Ground-state bootstrap of a Kerr oscillator with one-, three- and four-photon driving

A bosonic mode a has, with no cut-off on the number of quanta,
  H = a†²a² − 4a†a − 0.5(a† + a) − 0.25(a†³ + a³) − 0.1(a†⁴ + a⁴).
Bound its lowest eigenvalue E₀ on both sides.

Bounds, including derived ones, are rounded outwards (lower ones down, upper ones up). Widths and growth factors come from the printed numbers, and keep two significant digits.

Means are taken in a ground state, averaged over complex conjugation, so they are real. The equation of motion is
  [a, H] = −0.4a†³ + 2a†a² − 0.75a†² − 4a − 0.5
For y(m, n) = ⟨a†ᵐaⁿ⟩, stationarity is the recursion
  0.4n y(m + 3, n − 1) + 2(m − n) y(m + 1, n + 1) − 0.4m y(m − 1, n + 3) + 0.75n y(m + 2, n − 1) − 0.75m y(m − 1, n + 2) + 0.6n(n − 1) y(m + 2, n − 2) + (m − n)(m + n − 5) y(m, n) − 0.6m(m − 1) y(m − 2, n + 2) + 0.75n(n − 1) y(m + 1, n − 2) + 0.5n y(m, n − 1) − 0.5m y(m − 1, n) − 0.75m(m − 1) y(m − 2, n + 1) + 0.4n(n − 2)(n − 1) y(m + 1, n − 3) − 0.4m(m − 2)(m − 1) y(m − 3, n + 1) + 0.25n(n − 2)(n − 1) y(m, n − 3) − 0.25m(m − 2)(m − 1) y(m − 3, n) + 0.1n(n − 3)(n − 2)(n − 1) y(m, n − 4) − 0.1m(m − 3)(m − 2)(m − 1) y(m − 4, n) = 0
Some of its first cases, as ⟨[O, H]⟩ = 0, are
  O = a: −0.4⟨a³⟩ + 2⟨a†a²⟩ − 0.75⟨a²⟩ − 4⟨a⟩ − 0.5 = 0
  O = a²: 3.2⟨a†a³⟩ − 1.5⟨a†a²⟩ − 7.2⟨a²⟩ − 2.5⟨a⟩ = 0
  O = a†a²: 0.4⟨a⁵⟩ − 0.8⟨a†a⁴⟩ + 2⟨a†²a³⟩ + 0.75⟨a⁴⟩ − 1.5⟨a†a³⟩ − 1.2⟨a³⟩ − 2⟨a†a²⟩ − ⟨a²⟩ − ⟨a†a⟩ = 0
  O = a³: 6⟨a†a⁴⟩ − 1.2⟨a†²a³⟩ − 2.25⟨a†²a²⟩ − 6⟨a³⟩ − 3.6⟨a†a²⟩ − 1.5⟨a²⟩ − 4.5⟨a†a⟩ − 2.4⟨a⟩ − 1.5 = 0
No operator lowers the ground energy, so ⟨O†[H, O]⟩ ≥ 0:
  O = a: 0.4⟨a⁴⟩ − 2⟨a†²a²⟩ + 0.75⟨a³⟩ + 4⟨a†a⟩ + 0.5⟨a⟩ ≥ 0
  O = a†: −0.4⟨a⁴⟩ + 2⟨a†²a²⟩ − 0.75⟨a³⟩ − 0.5⟨a⟩ − 4 ≥ 0
  O = a†a: 1.6⟨a⁴⟩ + 2.25⟨a³⟩ + 0.5⟨a⟩ ≥ 0
  O = a²: 0.8⟨a†a⁵⟩ − 4⟨a†³a³⟩ + 1.5⟨a†a⁴⟩ + 1.2⟨a⁴⟩ + 6⟨a†²a²⟩ + 1.5⟨a³⟩ + ⟨a†a²⟩ ≥ 0
  O = a†²: −0.8⟨a†a⁵⟩ + 4⟨a†³a³⟩ − 1.5⟨a†a⁴⟩ − 2.8⟨a⁴⟩ + 18⟨a†²a²⟩ − 4.5⟨a³⟩ − ⟨a†a²⟩ − 2⟨a⟩ − 12 ≥ 0

For a short certificate, H equals −11.1 + v†Gv, where the positive pivots of G's Gaussian elimination show that it is a sum of squares:
  v = (a², a†a, a†², a, a†, 1), G = [0.2675, 0.158, −0.1, −0.116, −0.254, −0.358; 0.158, 0.677, −0.158, 0.1507, −0.123, −2.65; −0.1, −0.158, 0.0555, 0.004, 0.0883, 0.549; −0.116, 0.1507, 0.004, 0.152, 0.125, −0.773; −0.254, −0.123, 0.0883, 0.125, 0.249, 0.2194; −0.358, −2.65, 0.549, −0.773, 0.2194, 10.74], pivots ≈ 0.27, 0.58, 0.0013, 0.016, 0.0033, 0.060
So E₀ ≥ −11.1.

By themselves, squares O†O with O above degree 2 add nothing, since their leading terms can't cancel. They count in the rows that impose both ⟨O†O⟩ ≥ 0 and ⟨O†[H, O]⟩ ≥ 0. The table has the least and greatest ⟨H⟩ that the constraints allow, for all O up to a degree, from exactly checked semidefinite duals. The width between them is relative to 0.330, the best upper bound's gain over the best coherent state, whose energy is about −9.347.

constraints | free moments | lower | upper | width | seconds
squares only | 8 | −10.961 | none | — | 0.02
both, degree 2 | 9 | −10.961 | −1.890 | 27 | 0.04
both, degree 3 | 12 | −9.711 | −3.512 | 19 | 0.06
both, degree 4 | 15 | −9.67743 | −6.083 | 11 | 0.1
both, degree 5 | 18 | −9.67686006 | −9.616 | 0.18 | 0.2
both, degree 6 | 21 | −9.676859857 | −9.676859856 | 3.0×10⁻⁹ | 0.7

A trial state with 70 oscillator states gives E₀ ≤ −9.676859856. With constraints left out at degree 5, each bound's distance from the opposite end of the best interval, [−9.676859857, −9.676859856], grows by the factor in brackets:

restriction | lower | upper
O above degree 2 only annihilates | −10.130 (×2.2×10⁶) | −1.918 (×130)
O above degree 2 has at most one creation operator | −10.057 (×1.9×10⁶) | −1.942 (×130)
⟨O†[H, O]⟩ ≥ 0 only to degree 4, stationarity kept | −9.67686018 (×1.6) | −8.246 (×24)
⟨O†O⟩ only to degree 4 | −9.6768611 (×6.1) | −9.392 (×4.7)

With ⟨H⟩ at most the trial state's energy, the constraints bound other means, beside uncertified values.

mean of | certified at degree 5 | an optimum with squares only
a†a | [3.54221, 3.54223] | 3.86
a†²a² | [11.88218, 11.88220] | 11.56
a† + a | [3.67784, 3.67785] | 2.02
a†² + a² | [6.56360, 6.56362] | 1.43

The best coherent state, rounded to a = 1.9, gives E₀ ≤ −9.343. The ratio ⟨a†²a²⟩/⟨a†a⟩² is in [0.9469, 0.9470], so the number distribution is narrower than Poisson's.